Bounds on the charge gap of a C₁₁H₁₁ radical with one pentagon in the Hubbard model

The molecule is C₁₁H₁₁, with the SMILES [CH2]C(=CC=C)C=C1C=CC=C1. Its 11 carbons, numbered in that order, have one π orbital each, and the 11 bonds are 1–2–3–4–5, 6–7–8–9–10–11, 2–6 and 7–11. The Hamiltonian is H = −t Σ hᵢⱼ + U Σ nᵢ↑nᵢ↓, where hᵢⱼ = Σσ (c†ᵢσ cⱼσ + h.c.) hops along a bond. Here t = 1 and U = 1.5, so energies are in units of t.

E(N) is the lowest energy of this finite lattice model with N π electrons and any spin. We bound Δ = E(12) + E(10) − 2E(11), the model's ionization energy less its electron affinity.

Bounds are rounded outwards (lower ones down, upper ones up). Differences and percentages come from the printed numbers.

The Hückel levels are −2.206, −1.844, −1.241, −0.806, −0.618, 0, 0.184, 1.133, 1.618, 1.684 and 2.096, so 11 free electrons leave an open shell, with one in the orbital at 0. Atom by atom, the frontier orbital is (0.58, 0, −0.58, 0, 0.58, 0, 0, 0, 0, 0, 0) at 0.

energy | N = 10 | N = 11 | N = 12 | second difference
free electrons | −13.430 | −13.430 | −13.430 | 0.000
least interaction energy | 0 | 0 | 1.5 | 1.5
best determinant found (upper bounds) | −9.874 | −9.441 | −8.661 | 0.347
Lanczos vector (upper bounds) | −10.304 | −9.856 | −8.987 | 0.421

The Lanczos vectors have spins 0, 1/2 and 1. To prove Δ > 0, lower bounds on E(10) and E(12) must add up to more than 2×(−9.856) = −19.712. For each N we minimize ⟨H⟩ over moments for which ⟨A†B⟩ is a positive semidefinite matrix and ⟨A†(Σnᵢ − N)⟩ = 0, averaging over the symmetry (8↔11, 9↔10), and verify the dual solution in interval arithmetic. For N = 11 every multiplet has a member with total Sᶻ = ½, so that is fixed too. Rung 0 draws A and B from 1, cᵢσ, nᵢ, nᵢ↑nᵢ↓, cᵢ↑cᵢ↓ and the spins Sᵢ, and each later rung adds a family, all together with adjoints, spin-rotated images and i ↔ j.

rung | added | most moments | seconds | E(10) ≥ | E(11) ≥ | E(12) ≥ | Δ ≥ | Δ ≤
0 | – | 528 | 0.9 | −13.249 | −13.228 | −11.838 | −5.375 | 7.165
1 | nᵢ↓cᵢ↑ on the 11 atoms | 758 | 1.1 | −10.799 | −10.282 | −9.516 | −0.603 | 1.273
2 | Sᶻᵢcⱼ↑ + S⁻ᵢcⱼ↓ on the 11 bonds | 1568 | 5.5 | −10.494 | −10.026 | −9.212 | 0.006 | 0.761
3 | Sᶻᵢcₖ↑ + S⁻ᵢcₖ↓ on the 13 pairs i, k two bonds apart | 3141 | 25 | −10.383 | −9.936 | −9.112 | 0.217 | 0.581
4 | c†ᵢσ cⱼσ′ and cᵢσ cⱼσ′ on the 11 bonds | 4163 | 54 | −10.379 | −9.934 | −9.109 | 0.224 | 0.577

Rung 2 is the first to prove Δ > 0. By the last, 11 electrons are favoured over both 10 and 12 for every chemical potential between −9.856 + 10.379 = 0.523 and −9.109 + 9.856 = 0.747. The last brackets on the three energies are 0.075, 0.078 and 0.122 wide, which makes that on Δ 0.353 wide, or 84% of the trial states' |Δ|.

Rung 2 gives these bounds when it is told less about the sector.

rung 2 with | E(10) ≥ | E(11) ≥ | E(12) ≥ | Δ ≥ | Δ ≤
no condition on Sᶻ | −10.494 | −10.058 | −9.212 | 0.006 | 0.825
only ⟨Σnᵢ⟩ = N | −10.494 | −10.058 | −9.212 | 0.006 | 0.825

These are some of the last rung's uncertified moments, with the symmetry-averaged trial states' in brackets.

moment | N = 10 | N = 11 | N = 12
⟨n₁⟩ | 0.755 (0.705) | 0.954 (0.949) | 1.054 (1.039)
⟨n₂⟩ | 0.921 (0.923) | 0.982 (0.984) | 1.038 (1.029)
⟨n₃⟩ | 0.730 (0.684) | 0.968 (0.975) | 1.055 (1.015)
⟨n₄⟩ | 0.912 (0.912) | 0.988 (0.993) | 1.030 (1.009)
⟨n₅⟩ | 0.763 (0.723) | 0.974 (0.981) | 1.057 (1.015)
⟨n₆⟩ | 0.844 (0.836) | 0.859 (0.836) | 1.037 (1.067)
⟨n₇⟩ | 0.979 (0.989) | 1.013 (1.012) | 1.115 (1.139)
Σ⟨nᵢ↑nᵢ↓⟩ | 1.620 (1.760) | 1.970 (2.053) | 2.501 (2.575)

For other values of U rung 2 gives:

U | E(10) | E(11) | E(12) | Δ ≥ | trial Δ | Δ ≤
1 | [−11.321, −11.238] | [−11.029, −10.938] | [−10.482, −10.318] | 0.073 | 0.320 | 0.502
2 | [−9.808, −9.477] | [−9.139, −8.886] | [−8.038, −7.742] | −0.074 | 0.553 | 1.059
4 | [−7.903, −7.132] | [−6.530, −6.052] | [−4.083, −3.509] | 0.118 | 1.463 | 2.419
8 | [−6.023, −5.055] | [−3.909, −3.452] | [1.891, 2.698] | 2.772 | 4.547 | 5.461
16 | [−4.656, −3.690] | [−2.065, −1.797] | [11.322, 12.178] | 10.260 | 12.082 | 12.618